Ground-space overlaps and the gap of a 4-state chain with a matrix-product ground state

On an infinite chain with the states |0⟩, |1⟩, |2⟩, |3⟩, Ω has amplitudes ⋯A(s₁)A(s₂)⋯, where
A(0) = [[1,0], [0,1]]
A(1) = [[0,0], [1,0]]
A(2) = [[1,1], [0,1]]
A(3) = [[1,0], [0,0]]
In H = Σhᵢ, each h projects 2 adjacent sites on the kernel of their density matrix in Ω. Bound the bulk gap Δ.

All bounds are rounded outwards (lower ones down, upper ones up). Percentages come from the printed bounds.

The entries of A(s₁)A(s₂) give the 2-site states that occur in Ω:
(1,1): |00⟩ + |02⟩ + |03⟩ + |20⟩ + |21⟩ + |22⟩ + |23⟩ + |30⟩ + |32⟩ + |33⟩
(1,2): |02⟩ + |20⟩ + 2|22⟩ + |32⟩
(2,1): |01⟩ + |10⟩ + |12⟩ + |13⟩ + |21⟩
(2,2): |00⟩ + |02⟩ + |12⟩ + |20⟩ + |22⟩
They span 4 of 16 dimensions. Products of length 1 span all 2×2 matrices and 2 sites have exactly 4 zero-energy states. So on any longer stretch those differ only by their end indices, and Ω is the infinite chain's only one.

Lower bounds. Let εₘ be the least nonzero level of m consecutive terms with open ends. Terms more than 1 apart commute, so their products are ≥ 0, and ‖h‖ ≤ 1. Squaring the block and adding its translates, as Knabe did, then gives Δ ≥ (mεₘ − 1)/(m − 1), which no length below makes positive. A semidefinite program also finds a γ for which H² − γH splits into positive m-term pieces and positive distant products, so Δ ≥ γ.
m | largest matrix | εₘ ≥ | unknowns in the program | γ | seconds
2 | 62 | 0.3862 | 57 | 0.0107 | 0.09
3 | 254 | 0.2426 | 1713 | 0.0908 | 5
4 | 1022 | 0.1930 | – | not run | 1

The transfer map E(X) = ΣA(s)XA(s)ᵀ is [[3,1,1,1], [0,2,0,1], [0,0,2,1], [1,0,0,2]] on X₁₁,X₁₂,X₂₁,X₂₂. From (x − 2)(x − 4)(x² − 3x + 3) = 0 its top eigenvalue is λ = 4, with left eigenvector L = [[2,1], [1,2]] and right R = [[4,1], [1,2]]. The next in modulus is 2, so the correlation length is 1.44.

Inner products of n-site ground states are entries of Eⁿ:
E²: [[10,5,5,7], [1,4,0,4], [1,0,4,4], [5,1,1,5]]
E³: [[37,20,20,34], [7,9,1,13], [7,1,9,13], [20,7,7,17]]
E⁴: [[145,77,77,145], [34,25,9,43], [34,9,25,43], [77,34,34,68]]
E⁵: [[580,299,299,589], [145,84,52,154], [145,52,84,154], [299,145,145,281]]
They fix δ = ‖G_XY G_YZ − G_XYZ‖, where G projects on the zero-energy states of adjacent stretches X, Y, Z. Following Fannes, Nachtergaele and Werner, cover the chain by blocks XY of m terms, s = |X| = |Z| sites apart. Each is at least εₘ(1 − G), and those projectors add up to an operator with gap at least 1 − 2δ. Averaging over the s placements gives Δ ≥ (s/m)εₘ(1 − 2δ):
2+1+2 sites: δ ≤ 0.655, no bound
2+2+2 sites: δ ≤ 0.398, Δ ≥ (2/3)·0.2426·0.204 ≥ 0.0329
3+2+3 sites: δ ≤ 0.394, Δ ≥ (3/4)·0.1930·0.212 ≥ 0.0306
Nachtergaele's martingale method instead sorts an excitation by the leftmost site Z at which it leaves the ground space. If YZ has n sites and m terms, X is infinite and δ√n < 1, then Δ ≥ εₘ(1 − δ√n)²/m:
∞+2+1 sites: δ ≤ 0.355, δ√3 ≤ 0.615, Δ ≥ 0.3862·0.385²/2 ≥ 0.0286
∞+3+1 sites: δ ≤ 0.204, δ√4 ≤ 0.408, Δ ≥ 0.2426·0.592²/3 ≥ 0.0283
∞+4+1 sites: δ ≤ 0.11, δ√5 ≤ 0.246, Δ ≥ 0.1930·0.754²/4 ≥ 0.0274

One site has density matrix [[14,6,18,9], [6,8,7,4], [18,7,26,11], [9,4,11,8]]/56. A single mode Σₓe^(ikx)(Oₓ − ⟨O⟩)Ω is orthogonal to Ω, so Δ is at most its energy f/S, where f and S are the Fourier sums over all x of ⟨O₀†HOₓ⟩ and of the connected Cₓ = ⟨O₀†Oₓ⟩. The 9 best distinct bounds from the |s⟩⟨t|, with k the best multiple of π/2 or π/3 for each O:
O | ⟨O⟩ | C₀, C₁, C₂ | f | k | S | Δ ≤
|0⟩⟨1| | 3/28 | 103/784, 19/784, 89/6272 | 213/1316 − 0.0370 cos k | 0 | 0.234 | 0.534
|1⟩⟨0| | 3/28 | 187/784, 19/784, 89/6272 | 0.2797 − 0.06253 cos k | 0 | 0.3413 | 0.637
|1⟩⟨1| | 1/7 | 6/49, −1/49, −9/784 | 131/1034 − (687/7238) cos k | π/3 | 116/931 | 0.636
|1⟩⟨2| | 1/8 | 201/448, 23/448, 25/896 | 0.554 − 0.0911 cos k | 0 | 293/448 | 0.708
|1⟩⟨3| | 1/14 | 27/196, −1/196, −1/1568 | 0.1585 − (565/7238) cos k | 0 | 177/1372 | 0.624
|2⟩⟨0| | 9/28 | 115/784, 5/392, 31/6272 | 0.176 − 0.0588 cos k | 0 | 0.189 | 0.621
|2⟩⟨1| | 1/8 | 57/448, 23/448, 25/896 | 801/7238 − 0.00696 cos k | 0 | 149/448 | 0.312
|2⟩⟨3| | 11/56 | 327/3136, 19/3136, −9/3136 | 0.11336 − (67/1232) cos k | 0 | 0.094251 | 0.626
|3⟩⟨1| | 1/14 | 27/196, −1/196, −1/1568 | 0.1811 − (15/188) cos k | 0 | 177/1372 | 0.786
Optimizing a plane wave of one tensor that replaces the A's on 1, 2, 3, 4 sites (12, 48, 192, 768 parameters, 4 s) gives Δ ≤ 0.123, 0.119, 0.118, 0.118 at k = 0.

So 0.0908 ≤ Δ ≤ 0.118, a width of 23% of the upper bound. Overlapping blocks reach 28% of the upper bound, and the martingale method 24%.